Error bounds on the number of promoted electrons in arsabenzene

Arsabenzene, C₅H₅As, is the planar ring As–CH–CH–CH–CH–CH, numbered 1 to 6 in that order. The ring atoms lie on a circle in the yz plane, with z pointing from its centre to As1 and numbers increasing from +z towards +y, and outside bonds are radial. Its bonds, and their symmetric copies, are As1–C2 = 1.86, C2–C3 = 1.40, C3–C4 = 1.40 and C–H = 1.09 Å. Ĥ is the Coulomb Hamiltonian of 6 π electrons (62 more are frozen) in 6 orbitals: π₁² π₂² π₃² of Hartree–Fock (RHF) in cc-pVDZ, and the 3 virtual π combinations closest to the STO-3G space. Its rounded integrals define a finite-basis problem, not the continuum one. Energies are in mEh, with totals counted from E(RHF) = −2426.394 Eh. The Fock levels are π₁ −483 (25% on C4), π₂ −356 (27% each on C2 and C6), π₃ −303 (43% on As1), π₄ 138 (44% on As1), π₅ 225 (27% each on C3 and C5) and π₆ 410 (28% on C4). Percentages are uncertified weights of orbitals on atoms and, below, of vectors in excitations i → a of the RHF determinant (only the largest are listed).

ψ is the lowest of 95 ¹A₁ states (in C₂v), and A is the number of promoted electrons, the total occupation of the orbitals that RHF leaves empty. Operators are projected on these states. Atomic orbitals are the valence STO-3G functions, projected on the active orbitals and Löwdin-orthogonalized. Enclose ⟨A⟩ in ψ from the means E, a and standard deviations σ, Δ of Ĥ, A in trial states φ: Ritz vectors in the Hartree–Fock determinant's Krylov spaces. A sharp floor under the second level may be used. Bounds are rounded outwards. Widths are taken from the printed bounds; other table entries, intermediate steps and diagnostics use unrounded values.

As an exception, ratios quoted in the text come from the printed numbers. Bounds on sin θ are rounded up, and the worst-case cos θ down.

The one-electron matrix of A has the rounded eigenvalues 0 (×3), 1 (×3). Filling the unrounded ones from either end with 3 pairs gives A₋ = 0 ≤ A ≤ A₊ = 6. The determinant is an eigenstate of A, with Δ = 0, and its σ² = 212² is 17% π₂ π₃ → π₄ π₅, 16% π₁ π₂ → π₅ π₆ and 13% π₂² → π₅². The second ¹A₁ level (53% π₃ → π₄), rounded down, is β = 228. A verified Cholesky factorization of Ĥ − β plus a rank-one term proves that only ψ lies below it (this step needs the whole matrix, and is not timed below).

Write ψ = φ cos θ + χ sin θ, with χ ⊥ φ. Any admixture of levels above β adds to the spread of φ's energy, so (Temple, Eckart) tan θ ≤ σ/(β − E), which for Krylov 2 is 92.00/(228 + 54.5): at worst, sin θ = 0.3097 and cos θ = 0.9508. If B ⪰ 0 has mean b in φ, Cauchy–Schwarz gives ⟨B⟩ ≥ ⟨ψ|B|φ⟩²/b ≥ (b cos θ − Δ sin θ)²/b for a positive bracket (Weinhold). Here a = 0.124 and Δ = 0.4820. For B = A the bracket is 0.124×0.9508 − 0.4820×0.3097 = −0.031, which adds nothing to A₋. For B = 6 − A the bracket is 5.876×0.9508 − 0.4820×0.3097 = 5.438, so ⟨A⟩ ≤ 6 − 5.438²/5.876 ≈ 0.97.

The same steps for each trial state, with the milliseconds taken to find it, give:
φ | dimension | ms | E | σ | a | Δ | sin θ ≤ | lower | upper
RHF | 1 | <0.1 | 0.0 | 212 | 0.000 | 0 | 0.682 | A₋ | 2.79
Krylov 2 | 2 | 0.3 | −54.5 | 92.0 | 0.124 | 0.482 | 0.310 | A₋ | 0.97
Krylov 4 | 4 | 0.6 | −65.3 | 23.8 | 0.209 | 0.637 | 0.0809 | 0.11 | 0.35
Krylov 6 | 6 | 0.8 | −65.8 | 3.39 | 0.214 | 0.638 | 0.0116 | 0.199 | 0.230
Krylov 8 | 8 | 0.9 | −65.8 | 0.788 | 0.2143 | 0.639 | 0.00269 | 0.2108 | 0.2178
Krylov 12 | 12 | 1 | −65.8 | 0.0424 | 0.21429 | 0.639 | 0.000145 | 0.21410 | 0.21448

Every other configuration has A ≥ 1, so the RHF determinant has a weight of at least 0.78552 in ψ. The width at Krylov 12 is 0.18% of 0.214, the distance from RHF's 0 to the uncertified true 0.214.

Diagonalization (uncertified) gives E₀ = −65.79 and ⟨A⟩ = 0.214286, and locates the slack. For some of the trial states, the table compares the bound on sin θ that an exact E₀ would allow with the true value, and then shows what the error χ is made of and how much it changes ⟨A⟩:
φ | E − E₀ | Eckart's √((E − E₀)/(β − E₀)) | true sin θ | χ | cosine of χ and (A − a)φ | linear term, sin 2θ ⟨χ, Aφ⟩ | ⟨A⟩ − a
Krylov 2 | 11 | 0.20 | 0.14 | 81% doubles | 0.34 | 0.046 | 0.090
Krylov 4 | 0.51 | 0.042 | 0.026 | 78% doubles | 0.13 | 0.0042 | 0.0056
Krylov 6 | 0.014 | 0.0069 | 0.0051 | 65% doubles | 0.057 | 0.00037 | 0.00042
Krylov 8 | 0.00091 | 0.0018 | 0.0015 | 54% singles | 0.0055 | 1.0×10⁻⁵ | 1.3×10⁻⁵

At Krylov 4, the bound on sin θ is 3.1 times the truth: it allows for an error only 294 above E₀, while the root-mean-square excitation is 918.

With Krylov 12's sin θ ≤ 0.000145, other observables are bounded too:
observable | range | RHF | a | Δ | lower | upper
C4–C5 π bond order, ½(u†v + v†u) summed over spin, for their atomic p_x orbitals u and v, averaged over its C₂v images | [−0.71, 0.71] | 0.6491 | 0.61174 | 0.240 | 0.61167 | 0.61182
dipole moment μ_z, Σqz over all charges q, about the centre of nuclear charge (in D) | [−29.7, 26.6] | −1.763 | −1.7289 | 5.94 | −1.7306 | −1.7271